Closed walks for free fermions on a graph of seven sites and twelve bonds

Each site has one fermion mode, and the number of particles is free. Enclose the lowest eigenvalue E₀ of
  (a) H = (c₁†c₂ + c₁†c₃ − c₁†c₄ − c₂†c₄ + c₂†c₅ + c₂†c₆ − c₃†c₄ + c₃†c₅ + c₃†c₆ − c₄†c₅ + c₄†c₇ − c₆†c₇ + h.c.) − c₁†c₁ + c₂†c₂ + c₃†c₃ − c₄†c₄ − c₅†c₅ − c₆†c₆ − c₇†c₇
  (b) H = (−2c₁†c₂ − 2c₁†c₃ − 3c₁†c₄ − 3c₂†c₄ − 2c₂†c₅ − c₂†c₆ − 3c₃†c₄ − 2c₃†c₅ − c₃†c₆ − 3c₄†c₅ − 3c₄†c₇ − 3c₆†c₇ + h.c.) + 2c₁†c₁ + c₄†c₄ + 2c₅†c₅ + 2c₆†c₆ + 2c₇†c₇
  (c) H = (−c₁†c₂ − c₁†c₃ + c₁†c₄ − c₂†c₄ − c₂†c₅ − c₂†c₆ − c₃†c₄ − c₃†c₅ − c₃†c₆ + c₄†c₅ − c₄†c₇ + c₆†c₇ + h.c.) + c₁†c₁ − c₂†c₂ − c₃†c₃ − c₄†c₄ + c₅†c₅ − c₆†c₆ − c₇†c₇

Bounds, including intermediate ones, are rounded outwards (lower ones down, upper ones up). Percentages come from the rounded numbers as printed.

(a) Let T be the one-particle matrix. Filling its negative levels gives E₀ = (tr T − S)/2, with S = tr |T|. S is bounded through the traces of powers of T, which are sums over closed walks. Here tr T = −3. Applied to each site's unit vector, T, T² and T³ give
  site 1 (and 5, in another order): (−1, 1, 1, −1, 0, 0, 0), (4, 1, 1, 0, 3, 2, −1), (−2, 10, 10, −10, −1, 1, −1)
  site 2 (and 3): (1, 1, 0, −1, 1, 1, 0), (1, 5, 4, −2, 1, 0, −2), (10, 9, 8, −11, 10, 11, 0)
  site 4: (−1, −1, −1, −1, −1, 0, 1), (0, −2, −2, 6, 0, −3, −2), (−10, −11, −11, −4, −10, 1, 11)
  site 6: (0, 1, 1, 0, 0, −1, −1), (2, 0, 0, −3, 2, 4, 2), (1, 11, 11, 1, 1, −6, −9)
  site 7: (0, 0, 0, 1, 0, −1, −1), (−1, −2, −2, −2, −1, 2, 3), (−1, 0, 0, 11, −1, −9, −7)
Their squared norms add up to tr T² = 2·4 + 2·5 + 6 + 4 + 3 = 31, tr T⁴ = 2·32 + 2·51 + 57 + 37 + 27 = 287 and tr T⁶ = 2·307 + 2·587 + 580 + 362 + 253 = 2983. By Hölder's inequality, √((tr T²)³/tr T⁴) ≤ S ≤ √(n tr T²) for n sites. That is √(31³/287) ≤ S ≤ √(7·31), or 10.1882 ≤ S ≤ 14.7310.

By the rows' sums of absolute values, every level has a size x between 0 and 6. Sum over the levels a polynomial that is nonnegative there, and whose only odd power is x:
  (x − 2)²(6 − x)(x + 10) = −x⁴ + 72x² − 256x + 240, so S ≤ (−287 + 72·31 + 240·7)/256 = 3625/256 ≤ 14.1602
  (x² − 4x + 3)²(x² + 8x + 19) = x⁶ − 23x⁴ + 235x² − 384x + 171, so S ≤ (2983 − 23·287 + 235·31 + 171·7)/384 = 38/3 ≤ 12.6667
  x(x − 3)²(6 − x)(2x² + 24x + 81) = −2x⁶ + 117x⁴ − 2349x² + 4374x, so S ≥ (2·2983 − 117·287 + 2349·31)/4374 ≥ 10.3351
Finally, E₀ = (−3 − S)/2.

Hence −7.8334 ≤ E₀ ≤ −6.6675, a gap of 23% of the upper bound's depth below the spectrum's mean (at −3/2). Numerically (uncertified) E₀ ≈ −7.5152, so the upper bound has 73% of the slack.

(b) Here tr T = 9. Applied to each site's unit vector, T, T² and T³ give
  site 1 (and 5): (2, −2, −2, −3, 0, 0, 0), (21, 5, 5, 3, 17, 4, 9), (13, −89, −89, −168, 5, −29, −3)
  site 2 (and 3): (−2, 0, 0, −3, −2, −1, 0), (5, 18, 18, 9, 5, −2, 12), (−89, −45, −45, −165, −89, −76, 3)
  site 4: (−3, −3, −3, 1, −3, 0, −3), (3, 9, 9, 46, 3, 15, −9), (−168, −165, −165, 1, −168, 39, −201)
  site 6: (0, −1, −1, 0, 0, 2, −3), (4, −2, −2, 15, 4, 15, −12), (−29, −76, −76, 39, −29, 70, −114)
  site 7: (0, 0, 0, −3, 0, −3, 2), (9, 12, 12, −9, 9, −12, 22), (−3, 3, 3, −201, −3, −114, 107)
So tr T² = 2·21 + 2·18 + 46 + 15 + 22 = 161, tr T⁴ = 2·886 + 2·927 + 2602 + 634 + 1159 = 8021 and tr T⁶ = 2·45110 + 2·52902 + 152821 + 32651 + 64882 = 446378. By Hölder's inequality, √(161³/8021) ≤ S ≤ √(7·161), or 22.8099 ≤ S ≤ 33.5709.

Now x ≤ 16:
  (2x − 9)²(16 − x)(x + 25) = −4x⁴ + 1843x² − 15129x + 32400, so S ≤ (−4·8021 + 1843·161 + 32400·7)/15129 ≤ 32.4833
  (x² − 10x + 17)²(x² + 20x + 117) = x⁶ − 149x⁴ + 9167x² − 34000x + 33813, so S ≤ (446378 − 149·8021 + 9167·161 + 33813·7)/34000 ≤ 28.3479
Finally, E₀ = (9 − S)/2.

Hence −9.6740 ≤ E₀ ≤ −6.9049, a gap of 24% of the upper bound's depth below the spectrum's mean (at 9/2). Numerically E₀ ≈ −8.7246, so the upper bound has 66% of the slack.

(c) Here tr T = −3. Applied to each site's unit vector, T, T² and T³ give
  site 1 (and 5): (1, −1, −1, 1, 0, 0, 0), (4, −1, −1, 2, 3, 2, −1), (8, −10, −10, 8, 7, −1, 1)
  site 2 (and 3): (−1, −1, 0, −1, −1, −1, 0), (−1, 5, 4, 0, −1, 2, 0), (−10, −5, −4, −11, −10, −11, 2)
  site 4: (1, −1, −1, −1, 1, 0, −1), (2, 0, 0, 6, 2, 1, 2), (8, −11, −11, −4, 8, 1, −7)
  site 6: (0, −1, −1, 0, 0, −1, 1), (2, 2, 2, 1, 2, 4, −2), (−1, −11, −11, 1, −1, −10, 5)
  site 7: (0, 0, 0, −1, 0, 1, −1), (−1, 0, 0, 2, −1, −2, 3), (1, 2, 2, −7, 1, 5, −7)
So tr T² = 2·4 + 2·5 + 6 + 4 + 3 = 31, tr T⁴ = 2·36 + 2·47 + 49 + 37 + 19 = 271 and tr T⁶ = 2·379 + 2·487 + 436 + 370 + 133 = 2671. By Hölder's inequality, √(31³/271) ≤ S ≤ √(7·31), or 10.4847 ≤ S ≤ 14.7310.

Now x ≤ 6:
  (x − 2)²(6 − x)(x + 10) = −x⁴ + 72x² − 256x + 240, so S ≤ (−271 + 72·31 + 240·7)/256 = 3641/256 ≤ 14.2227
  (x² − 4x + 3)²(x² + 8x + 19) = x⁶ − 23x⁴ + 235x² − 384x + 171, so S ≤ (2671 − 23·271 + 235·31 + 171·7)/384 = 205/16 = 12.8125
  x(x − 3)²(6 − x)(2x² + 24x + 81) = −2x⁶ + 117x⁴ − 2349x² + 4374x, so S ≥ (2·2671 − 117·271 + 2349·31)/4374 ≥ 10.6204
Finally, E₀ = (−3 − S)/2.

Hence −7.9063 ≤ E₀ ≤ −6.8102, a gap of 21% of the upper bound's depth below the spectrum's mean (at −3/2). Numerically E₀ ≈ −7.7767, so the upper bound has 88% of the slack.